Three bosons in a box with a barrier, in one dimension

Three bosons (ħ = m = 1) move in the continuum between hard walls at x = ±8, in the potential v(x) = 2χ[0.25, 0.75], where χ is 1 on its interval and 0 elsewhere. They have the Gaussian repulsion w(r) = 4 exp(−4r²). E is the lowest level, and E′ the second level.

Bounds, including those on one-particle levels and Onsager's cost, are rounded outwards (lower ones down, upper ones up). Gaps come from the printed numbers.

The lowest one-particle levels are:
orbital | free wavenumber | energy to first order in v | certified at least
1 | (1/16)π | 0.019 + 0.124 | 0.060
2 | (1/8)π | 0.077 + 0.005 | 0.082
3 | (3/16)π | 0.173 + 0.114 | 0.244
4 | (1/4)π | 0.308 + 0.019 | 0.327
5 | (5/16)π | 0.482 + 0.096 | 0.559
Dropping w gives E ≥ 3 × 0.060 = 0.180.

Onsager: w is positive definite, so the three particles with countercharges 0.1, 0.1 and 0.2 at −5.25, −1.5 and 4.25 have energy ≥ 0, self-terms included. In place of their repulsion, v gains 0.1w(|x + 5.25|) + 0.1w(|x + 1.5|) + 0.2w(|x − 4.25|), at a cost of ½(3 + 0.1² + 0.1² + 0.2²)w(0) + 0.01w(3.75) + 0.02w(5.75) + 0.02w(9.5) ≤ 6.121. The new levels give E ≥ 3 × 0.147 − 6.121 = −5.680, worse than dropping w.

A preliminary trial state gives E ≤ 0.4. Bazley's inequality w ≥ P[P(w + c)⁻¹P]⁻¹P − c holds for any projection P and shift c > 0. If P keeps the orbital products with energy under the cutoff 0.4 + 3c, all others stay at or above 0.4, and a finite matrix gives the bound. Projected singly, the pairs in the orbitals (1,1,1), even or odd under exchange, would trade means for harmonic means:
pair | number | ⟨w⟩ | 1/⟨1/(w + 0.1)⟩ − 0.1
(1,1) even | 3 | 0.461 | 0.031
First order is about 0.180 + 3 × 0.461 ≈ 1.563. The cutoff 0.7 keeps 15 states and gives 0.245. The best trial state's main configurations in the first eight orbitals have these uncertified weights.
orbitals | energy | in that matrix's lowest state | in the best trial state
(1,1,2) | 2 × 0.060 + 0.082 = 0.202 | 0.5533 | 0.4154
(1,1,1) | 3 × 0.060 = 0.180 | 0.4140 | 0.2427
(2,3,3) | 0.082 + 2 × 0.244 = 0.570 | 0.0045 | 0.0995
(1,2,2) | 0.060 + 2 × 0.082 = 0.224 | 0.0201 | 0.0690
(1,2,5) | 0.060 + 0.082 + 0.559 = 0.701 | left out | 0.0387
(2,3,4) | 0.082 + 0.244 + 0.327 = 0.653 | 0.0011 | 0.0280
(1,3,3) | 0.060 + 2 × 0.244 = 0.548 | 0.0021 | 0.0228
all others | – | 0.0049 | 0.0839

Rayleigh–Ritz gives upper bounds, and gaps are relative to w's effect, 0.197.
c | cutoff | states | lower | upper | gap | time
0.1 | 0.7 | 15 | 0.24 | 0.55 | 157% | 40 ms
0.3 | 1.3 | 43 | 0.303 | 0.402 | 50% | 40 ms
0.7 | 2.5 | 125 | 0.347 | 0.385 | 19% | 50 ms
1.5 | 4.9 | 351 | 0.368 | 0.380 | 6.1% | 0.10 s
3 | 9.4 | 947 | 0.3747 | 0.3770 | 1.2% | 0.55 s
So 0.3747 ≤ E ≤ 0.3770. The trial state has ⟨Σw⟩ ≈ 0.0423 and largest natural occupations 1.855, 0.730, 0.325, 0.048.

The same method encloses the other states.
state | bound without w | main orbitals and weight | lower | upper | minus E
second level | 0.202 | (1,2,2), 43% | 0.4527 | 0.4558 | [0.0757, 0.0811]
third level | 0.224 | (1,1,4), 38% | 0.6177 | 0.6205 | [0.2407, 0.2458]

Other repulsions give:
w | E | E′ − E
0.4 exp(−4r²) | [0.2450, 0.2463] | [0.0390, 0.0418]
exp(−4r²) | [0.2932, 0.2972] | [0.0473, 0.0562]
2 exp(−4r²) | [0.3359, 0.3420] | [0.0579, 0.0720]
6 exp(−4r²) | [0.3877, 0.3929] | [0.0781, 0.0902]